A lower bound from overlapping impurity models for an 11-site piece of the triangular lattice in the attractive Hubbard model

The sites, with one orbital each, lie on a triangular grid:

   1   2
 3   4   5   6   7
   8   9      10
        11

The 17 nearest-neighbour bonds are 1–2, 3–4–5–6–7, 8–9, 1–3, 1–4, 2–4, 2–5, 3–8, 4–8, 4–9, 5–9, 6–10, 7–10 and 9–11. The Hamiltonian is H = −t Σ hᵢⱼ + U Σ nᵢ↑nᵢ↓, where hᵢⱼ = Σσ (c†ᵢσ cⱼσ + h.c.) hops along a bond. Here t = 1 and U = −2, so energies are in units of t.

We bound E₀, the lowest energy of this finite lattice model with 11 electrons, by writing H as small impurity models plus free electrons.

Bounds are rounded outwards (lower ones down, upper ones up, after a tiny safety margin that can shift even round values). Gaps and their percentages come from the printed numbers.

The one-electron levels are −3.721, −2.137, −1.290, −1, −0.092, 0.640, 1, 1.198, 1.403, 1.762 and 2.237, so 11 free electrons leave an open shell, with one in the orbital at 0.640. The best determinant found gives −21.641 and a Lanczos vector of spin 1/2 over 213,444 determinants gives E₀ ≤ −22.148. The difference, 0.507, serves as the correlation energy.

Let P be the spin-summed density matrix of free electrons at a temperature τ. For τ = 0.5, the best of seven tried for single sites, the chemical potential is 0.34 and the occupations, each rounded from its full value, are over 1.99, 1.99, 1.93, 1.87, 1.41, 0.71, 0.42, 0.31, 0.21, 0.11 and 0.04. In P, site i is tied to just one other orbital, its bath fᵢ ∝ Σ Pᵢⱼcⱼ over j ≠ i. Since −2n↑n↓ = −(n − 1)² − (n − 1), we take from H, for each site, the two-orbital piece −(nᵢ − 1)² − vΣσ(c†ᵢσfᵢσ + h.c.) + a(nᵢ − 1) + b(Σσ f†ᵢσfᵢσ − 1), with fᵢ normalized. What remains has no interaction, and the lowest energies of all the parts add up to a lower bound, although the fᵢ overlap. A piece's lowest energy is taken over all electron numbers. Below, fᵢ is row i of 100P, rounded and without its smallest entries, for the first of the equivalent sites; v, a and b are tuned; and the slack is the piece's mean in the symmetry-averaged trial state less its bound.

sites | fᵢ ∝ | v | a | b | energy ≥ | slack
1 | 47c₂ + 46c₃ + 34c₄ − 21c₉ − 15c₈ − 13c₅ − 7c₆ + 5c₁₁ + 4c₇ + 4c₁₀ | 0.58 | −0.12 | −0.08 | −1.7647 | 0.064
2 | 47c₁ + 42c₅ + 36c₄ − 25c₈ − 15c₃ − 10c₉ − 6c₁₁ − 4c₇ − 4c₁₀ − 3c₆ | 0.45 | −0.26 | −0.26 | −1.5296 | 0.116
3 | 47c₈ + 46c₁ + 35c₄ − 22c₅ − 15c₂ − 11c₉ − 7c₁₁ + 3c₇ + 3c₁₀ | 0.47 | −0.29 | −0.28 | −1.5701 | 0.149
4 | 37c₈ + 36c₂ + 35c₃ + 34c₁ + 33c₅ + 32c₉ − 8c₁₁ − 4c₆ | 0.91 | −0.28 | −0.78 | −2.4950 | 0.068
5 | 45c₆ + 42c₂ + 37c₉ + 33c₄ − 22c₃ − 13c₁ − 10c₈ − 8c₇ − 8c₁₀ − 7c₁₁ | 0.44 | −0.24 | −0.24 | −1.5122 | 0.119
6 | 46c₇ + 46c₁₀ + 45c₅ − 7c₁ − 6c₈ − 6c₁₁ − 4c₄ − 3c₂ | 0.59 | −0.36 | −0.44 | −1.8001 | 0.160
7, 10 | 55c₁₀ + 46c₆ − 8c₅ + 4c₁ − 4c₂ + 3c₃ + 3c₈ − 3c₉ + 3c₁₁ | 0.48 | −0.25 | −0.34 | −1.5925 | 0.078
8 | 47c₃ + 41c₉ + 37c₄ − 25c₂ − 15c₁ − 10c₅ − 9c₁₁ − 6c₆ + 3c₇ + 3c₁₀ | 0.5 | −0.28 | −0.25 | −1.6191 | 0.087
9 | 56c₁₁ + 41c₈ + 37c₅ + 32c₄ − 21c₁ − 11c₃ − 10c₂ − 3c₇ − 3c₁₀ | 0.77 | −0.28 | −0.4 | −2.1276 | 0.077
11 | 56c₉ − 9c₈ − 8c₄ − 7c₃ − 7c₅ − 6c₂ − 6c₆ + 5c₁ + 3c₇ + 3c₁₀ | 0.37 | −0.34 | −0.13 | −1.4701 | 0.028

The 11 pieces add up to at least −19.0735. H's one-body matrix less theirs has eigenvalues e = −1.0389, 0.1371, 0.4874, 0.6126, 0.6161, 0.6194, 0.6259, 0.7179, 0.8888, 1.1847 and 1.6388, and the remainder is Σ e(n − 1) over those orbitals. With 11 electrons Σ e(n − 1) is at least −4.242, so E₀ ≥ −4.242 − 19.0735 = −23.3155. The 11 pieces' slacks add up to 1.024, which is 88% of the 1.1675 between this and the upper bound.

With P unrounded, τ sets how far the baths reach. A piece can also be a bond with its baths (orthogonalized to it and each other), any one-body terms and tuned shares of U. Each bound is found and verified in about 0.2 s for sites and 1.7 s for bonds, and gaps are shares of the correlation energy.

τ | neighbours' share of Σ Pᵢⱼ², i ≠ j | E₀ ≥ from 11 sites | gap | E₀ ≥ from 17 bonds | gap
0.1 | 83% | −23.539 | 274% | −22.880 | 144%
0.2 | 84% | −23.415 | 250% | −22.876 | 144%
0.3 | 87% | −23.344 | 236% | −22.855 | 139%
0.5 | 91% | −23.290 | 225% | −22.851 | 139%
0.7 | 94% | −23.304 | 228% | −22.866 | 142%
1 | 97% | −23.347 | 236% | −22.894 | 147%
2 | 99.6% | −23.465 | 260% | −22.958 | 160%

Without baths, the bounds and gaps are −26.839 (925%) for sites, −25.689 (698%) for bonds and −24.522 (468%) for triples. At best, −22.851 ≤ E₀ ≤ −22.148. At other U, the best of those temperatures give:

U | best determinant | E₀ ≤ | τ | E₀ ≥ from sites | gap | τ | E₀ ≥ from bonds | gap
−0.5 | −17.2653 | −17.2994 | 0.3 | −17.5945 | 865% | 0.1 | −17.4347 | 397%
−1 | −18.707 | −18.840 | 0.3 | −19.416 | 433% | 0.1 | −19.152 | 235%
−4 | −28.015 | −29.587 | 1 | −31.876 | 146% | 1 | −31.043 | 93%
−8 | −45.209 | −46.824 | 2 | −50.865 | 250% | 2 | −49.686 | 177%